Three quarks of masses 3, 5 and 8 with linear forces alone

In the 3D continuum (ħ = 1), with no exchange symmetry imposed, H = p₁²/6 + p₂²/10 + p₃²/16 + Σ rᵢⱼ. Bound the lowest energy E at zero total momentum.

Final and intermediate bounds are rounded outwards (lower ones down, upper ones up), with their coefficients rounded in the safe direction. Gaps come from the printed numbers.

1. Sharing the kinetic energy. Each of these momenta is conjugate to its pair's separation, and is squared using p₁ + p₂ + p₃ = 0:
k₁₂ = 0.6p₁ − 0.4p₂, k₁₂² = 0.6p₁² + 0.4p₂² − 0.24p₃²
k₁₃ = 2p₁/3 − p₃/3, k₁₃² = 2p₁²/3 − 2p₂²/9 + p₃²/3
k₂₃ = p₂/2 − p₃/2, k₂₃² = −p₁²/4 + p₂²/2 + p₃²/2
The kinetic energy is at least 0.176k₁₂² + 0.135k₁₃² + 0.119k₂₃², term by term:
p₁²: 0.6·0.176 + (2/3)·0.135 − (1/4)·0.119 ≤ 1/6
p₂²: 0.4·0.176 − (2/9)·0.135 + (1/2)·0.119 ≤ 0.1
p₃²: −0.24·0.176 + (1/3)·0.135 + (1/2)·0.119 ≤ 1/16

2. The pairs. H is at least the sum of three pair Hamiltonians, each its ak² plus its potential. If φu > 0 and Q = r(h − ε)(φu)/φ ≥ 0, then h ≥ ε, by Barta's inequality. The polynomial u is the series solution of Q = 0, cut off and rounded down.
As 0.176 ≥ 1/5.69, pair 12 is at least h/5.69, with h = −∇² + 5.69r.
ε = 7.25, φ = exp(−3.4r): Q = −ru″ − (2 − 6.8r)u′ + (6.8 − 18.81r + 5.69r²)u.
Then u = 1 + 3.4r + 4.57r² + 2.91r³ gives Q ≥ 0.01r + 0.044r² + 12.53r³ − 28.74r⁴ + 16.55r⁵ ≥ 0, as 28.74² ≤ 4·12.53·16.55.
As 0.135 ≥ 1/7.41, pair 13 is at least h/7.41, with h = −∇² + 7.41r.
ε = 8.64, φ = exp(−3.7r): Q = −ru″ − (2 − 7.4r)u′ + (7.4 − 22.33r + 7.41r²)u.
Then u = 1 + 3.7r + 5.40r² + 3.72r³ gives Q ≥ 0.03r + 0.029r² + 16.94r³ − 43.06r⁴ + 27.56r⁵ ≥ 0, as 43.06² ≤ 4·16.94·27.56.
As 0.119 ≥ 1/8.41, pair 23 is at least h/8.41, with h = −∇² + 8.41r.
ε = 9.40, φ = exp(−4r): Q = −ru″ − (2 − 8r)u′ + (8 − 25.4r + 8.41r²)u.
Then u = 1 + 4r + 6.43r² + 5.09r³ gives Q ≥ 0.02r + 0.05r² + 33.19r³ − 75.21r⁴ + 42.80r⁵ ≥ 0, as 75.21² ≤ 4·33.19·42.80.
So E ≥ 7.25/5.69 + 8.64/7.41 + 9.40/8.41 ≥ 3.557.

3. A Gaussian. Take ψ = exp(−(2r₁₂² + 3r₁₃² + 4r₂₃²)/2), and read its coefficients as conductances, with Laplacian
L = [5, −2, −3; −2, 6, −4; −3, −4, 7].
With node 3 grounded, its inverse is [6, 2; 2, 5]/26.
The resistances Rᵢⱼ are 7 (12), 6 (13) and 5 (23), over 26. Each component of rᵢⱼ has the variance Rᵢⱼ/2, so ⟨r⟩ = 2√(R/π) and ⟨1/r⟩ = 2/√(πR), while ⟨pᵢ²⟩ = 3Lᵢᵢ/2. The kinetic energy is (3/4)(5/3 + 6/5 + 7/8) = 2.80625, and Σ⟨r⟩ = 2(√7 + √6 + √5)/√(26π) ≤ 1.6224.

4. The upper bound. Stretching that state by t gives ⟨H⟩ ≤ 2.8063/t² + 1.6224t. At t = 1.5, E ≤ 3.681.

Result: 3.557 ≤ E ≤ 3.681. The gap is 9.9% of the trial state's kinetic energy, 2.80625/1.5² ≈ 1.25. Exact pair levels, which guided each ε, would give 3.659, and a basis of Gaussians gives 3.671 (both uncertified).

Second case. With no exchange symmetry imposed, H = p₁²/6 + p₂²/10 + p₃²/16 + Σ (rᵢⱼ − 1/(10rᵢⱼ)).

1. Sharing the kinetic energy.
k₁₂ = 0.6p₁ − 0.4p₂, k₁₂² = 0.6p₁² + 0.4p₂² − 0.24p₃²
k₁₃ = 2p₁/3 − p₃/3, k₁₃² = 2p₁²/3 − 2p₂²/9 + p₃²/3
k₂₃ = 0.6p₂ − 0.4p₃, k₂₃² = −0.24p₁² + 0.6p₂² + 0.4p₃²
The kinetic energy is at least 0.154k₁₂² + 0.154k₁₃² + 0.12k₂₃², term by term:
p₁²: 0.6·0.154 + (2/3)·0.154 − 0.24·0.12 ≤ 1/6
p₂²: 0.4·0.154 − (2/9)·0.154 + 0.6·0.12 ≤ 0.1
p₃²: −0.24·0.154 + (1/3)·0.154 + 0.4·0.12 ≤ 1/16

2. The pairs.
As 0.154 ≥ 1/6.50, pairs 12 and 13 are each at least h/6.50, with h = −∇² − 0.65/r + 6.50r.
ε = 6.86, φ = exp(−3.6r): Q = −ru″ − (2 − 7.2r)u′ + (6.55 − 19.82r + 6.5r²)u.
Then u = 1 + 3.27r + 4.19r² + 2.45r³ gives Q ≥ 0.01 + 0.0025r + 0.0691r² + 7.176r³ − 21.33r⁴ + 15.92r⁵ ≥ 0, as 21.33² ≤ 4·7.176·15.92.
As 0.12 ≥ 1/8.34, pair 23 is at least h/8.34, with h = −∇² − 0.834/r + 8.34r.
ε = 7.87, φ = exp(−4r): Q = −ru″ − (2 − 8r)u′ + (7.166 − 23.87r + 8.34r²)u.
Then u = 1 + 3.58r + 5.07r² + 3.36r³ gives Q ≥ 0.006 + 0.00428r + 0.01702r² + 13.55r³ − 37.92r⁴ + 28.02r⁵ ≥ 0, as 37.92² ≤ 4·13.55·28.02.
So E ≥ 6.86/6.50 + 6.86/6.50 + 7.87/8.34 ≥ 3.054.

3. A Gaussian. Take ψ = exp(−(2r₁₂² + 3r₁₃² + 4r₂₃²)/2), and read its coefficients as conductances, with Laplacian
L = [5, −2, −3; −2, 6, −4; −3, −4, 7].
With node 3 grounded, its inverse is [6, 2; 2, 5]/26.
The resistances Rᵢⱼ are 7 (12), 6 (13) and 5 (23), over 26. The kinetic energy is (3/4)(5/3 + 6/5 + 7/8) = 2.80625, Σ⟨1/r⟩ = 2√(26/π)·(1/√7 + 1/√6 + 1/√5) ≥ 7.0966, and Σ⟨r⟩ = 2(√7 + √6 + √5)/√(26π) ≤ 1.6224.

4. The upper bound. Stretching that state by t gives ⟨H⟩ ≤ 2.8063/t² + 1.6224t − 0.70966/t. At t = 1.4, E ≤ 3.197.

Result: 3.054 ≤ E ≤ 3.197. The gap is 10.0% of the trial state's kinetic energy, 2.80625/1.4² ≈ 1.43. Exact pair levels would give 3.157, and a basis of Gaussians gives 3.174 (both uncertified).